Intermediate Hamiltonians for the Hellmann pseudopotential

In the continuum in three dimensions, H = −½∇² + V(r) in atomic units, with V(r) = −1/r + 0.5e^(−2r)/r. Bound the lowest level E with ℓ = 0 and with ℓ = 1, by splitting off a solvable Coulomb Hamiltonian H₀ and projecting the rest on N functions. Errors, in brackets, are relative to the binding energy.

Bounds are rounded outwards (lower ones down, upper ones up), and the Sturmians' κ and Z in the safe direction. Errors come from the printed numbers.

Write H = H₀ + W with W > 0. By Cauchy–Schwarz, W ≥ Σ|i⟩(B⁻¹)ᵢⱼ⟨j| for any N functions, where Bᵢⱼ = ⟨i|1/W|j⟩. Bazley takes H₀'s lowest eigenstates, so the levels are bounded below by those of an N×N matrix, but capped at the first level of H₀ that is left out. Ritz's upper bound uses ⟨i|W|j⟩ in place of B⁻¹. Integrals and eigenvalues are enclosed in interval arithmetic, and errors are measured from the middle of a validated node count's interval. The tables give that matrix's lowest eigenvalue, the cap, and the resulting bounds.

For ℓ = 0, −0.402830119 < E < −0.402830118, and the next level is between −0.1130 and −0.1129. The base potential −1.05/r leaves W = 0.05/r + 0.5e^(−2r)/r. H₀'s levels begin −0.55125, −441/3200 and −49/800, and its first two reduced radial functions are r e^(−21r/20) and (1 − 21r/40)r e^(−21r/40). In the first, ⟨1/W⟩ ≈ 20.3549, whose inverse 0.0491282 replaces ⟨W⟩ = 127911/672400 ≈ 0.190231. For N = 2, with normalized functions, B ≈ [[20.35492, −12.23585], [−12.23585, 113.6068]] and B⁻¹ ≈ [[0.0525291, 0.00565757], [0.00565757, 0.00941163]].
N | matrix's lowest | cap | lower | Ritz | lower, next level
1 | −0.5021 | −441/3200 | −0.503 (25%) | −0.361 (10%) | −0.138 (22%)
2 | −0.4988 | −49/800 | −0.499 (24%) | −0.373 (7.4%) | −0.129 (14%)
3 | −0.4979 | −441/12800 | −0.498 (24%) | −0.375 (6.9%) | −0.128 (13%)
4 | −0.4975 | −0.02205 | −0.498 (24%) | −0.376 (6.7%) | −0.128 (13%)
6 | −0.4971 | −9/800 | −0.498 (24%) | −0.376 (6.7%) | −0.128 (13%)

The deeper base −6.4/r, tuned for N = 6, has the levels −20.48, −5.12 and −512/225. In its lowest state, ⟨1/W⟩ ≈ 0.0412727, whose inverse 24.2291 replaces ⟨W⟩ = 1264736/34225 ≈ 36.9536. For N = 2, with normalized functions, B ≈ [[0.04127273, −0.01594306], [−0.01594306, 0.1713405]] and B⁻¹ ≈ [[25.1324, 2.33855], [2.33855, 6.05393]].
N | matrix's lowest | cap | lower | Ritz | lower, next level
1 | 3.749 | −5.12 | −5.12 (1170%) | 16.5 (4200%) | −5.12 (4430%)
2 | −0.1944 | −512/225 | −2.28 (466%) | 0.077 (119%) | −2.28 (1920%)
3 | −0.4200 | −1.28 | −1.280 (218%) | −0.368 (8.6%) | −1.28 (1030%)
4 | −0.4275 | −0.8192 | −0.820 (104%) | −0.389 (3.4%) | −0.820 (626%)
6 | −0.4275 | −512/1225 | −0.428 (6.2%) | −0.389 (3.4%) | −0.418 (270%)
The cap sets the lower bound on E at N = 1, 2, 3 and 4.

Bound Coulomb states are not complete, but the Sturmians Sₙ, which are r e^(−κr) times Laguerre polynomials orthonormal in the weight 1/r, are. With a base −Z/r, they make H₀ + ½κ² diagonal, with entries κ(n + 1) − Z for n = 0, 1, …. Projecting W on Sₙ/r then proves E ≥ −½κ² if that diagonal plus B⁻¹ is positive, and no omitted entry is negative. Any Z ≥ 1 keeps W positive, and Z is taken about as large as the omitted entries allow. The Ritz column uses its own κ, at which −½κ² is its result. For N = 1, κ = 0.8994 and Z = 1.79 give the entries −0.8906 and 0.0088, and B⁻¹ ≈ 0.890710 lifts the first to 0.00011. For N = 2, κ = 0.89785 and Z = 2.6 give the entries −1.70215, −0.8043 and 0.09355. Then B ≈ [[0.58629893, −0.027767070], [−0.027767070, 0.59605818]], and the sum [[0.00723589, 0.0796309], [0.0796309, 0.877098]] has determinant 5.5×10⁻⁶.
N | κ | Z | lower | Sturmian Ritz | time
1 | 0.8994 | 1.79 | −0.4045 (0.41%) | −0.3953 (1.9%) | 30 ms
2 | 0.89785 | 2.6 | −0.40307 (0.060%) | −0.4015 (0.33%) | 70 ms
3 | 0.897622 | 3.5 | −0.402863 (0.0082%) | −0.40257 (0.065%) | 0.1 s
4 | 0.8975913 | 4.4 | −0.4028351 (0.0012%) | −0.402775 (0.014%) | 0.2 s
6 | 0.89758591 | 6.2 | −0.40283024 (0.000030%) | −0.4028278 (0.00058%) | 0.3 s
From below, one Sturmian beats the best result with six bound states.

For ℓ = 1, −0.123557323 < E < −0.123557322, and the next level is between −0.05509 and −0.05508. With the base −1.05/r, H₀'s levels begin −441/3200, −49/800 and −441/12800, and its first two reduced radial functions are r²e^(−21r/40) and (1 − 7r/40)r²e^(−7r/20). In the first, ⟨1/W⟩ ≈ 94.0434, whose inverse 0.0106334 replaces ⟨W⟩ ≈ 0.0149686. For N = 2, with normalized functions, B ≈ [[94.0434, −34.3322], [−34.3322, 237.761]] and B⁻¹ ≈ [[0.0112251, 0.00162088], [0.00162088, 0.00443996]].
N | matrix's lowest | cap | lower | Ritz | lower, next level
1 | −0.12718 | −49/800 | −0.1272 (2.9%) | −0.12284 (0.58%) | −0.0613 (11%)
2 | −0.12663 | −441/12800 | −0.1267 (2.5%) | −0.12311 (0.36%) | −0.0568 (3.1%)
3 | −0.12645 | −0.02205 | −0.1265 (2.4%) | −0.12317 (0.31%) | −0.0566 (2.8%)
4 | −0.12637 | −49/3200 | −0.1264 (2.3%) | −0.12319 (0.30%) | −0.0565 (2.6%)
6 | −0.126301 | −441/51200 | −0.1264 (2.3%) | −0.12321 (0.28%) | −0.0564 (2.4%)

The deeper base −3.9/r, tuned for N = 6, has the levels −1.90125, −0.845 and −0.4753125. In its lowest state, ⟨1/W⟩ ≈ 0.435910, whose inverse 2.29405 replaces ⟨W⟩ ≈ 2.92057. For N = 2, with normalized functions, B ≈ [[0.4359104, −0.1583207], [−0.1583207, 1.103838]] and B⁻¹ ≈ [[2.42012, 0.347112], [0.347112, 0.955715]].
N | matrix's lowest | cap | lower | Ritz | lower, next level
1 | 0.3928 | −0.845 | −0.845 (584%) | 1.02 (926%) | −0.845 (1430%)
2 | −0.0879 | −0.4753125 | −0.476 (285%) | −0.067 (46%) | −0.476 (764%)
3 | −0.12245 | −0.3042 | −0.305 (147%) | −0.1208 (2.2%) | −0.305 (454%)
4 | −0.123748 | −0.21125 | −0.212 (72%) | −0.12332 (0.19%) | −0.212 (285%)
6 | −0.123754 | −0.118828 | −0.12376 (0.16%) | −0.12333 (0.18%) | −0.1189 (116%)
The cap sets the lower bound on E at N = 1, 2, 3 and 4.

With Sturmians, the entries are κ(n + 2) − Z. For N = 1, κ = 0.49726 and Z = 1.49 give the entries −0.49548 and 0.00178, and B⁻¹ ≈ 0.495499 lifts the first to 0.000019. For N = 2, κ = 0.497151 and Z = 1.98 give the entries −0.985698, −0.488547 and 0.008604. Then B ≈ [[1.0144485, −0.0078677322], [−0.0078677322, 1.0093636]], and the sum [[0.0001189, 0.007684], [0.007684, 0.5022]] has determinant 6.7×10⁻⁷.
N | κ | Z | lower | Sturmian Ritz | time
1 | 0.49726 | 1.49 | −0.123634 (0.062%) | −0.123484 (0.059%) | 40 ms
2 | 0.497151 | 1.98 | −0.123580 (0.018%) | −0.123517 (0.033%) | 80 ms
3 | 0.497126 | 2.4 | −0.1235672 (0.0080%) | −0.123535 (0.018%) | 0.1 s
4 | 0.497114 | 2.9 | −0.1235612 (0.0031%) | −0.123544 (0.011%) | 0.2 s
6 | 0.4971077 | 3.9 | −0.12355804 (0.00058%) | −0.1235538 (0.0029%) | 0.3 s
From below, one Sturmian beats the best result with six bound states.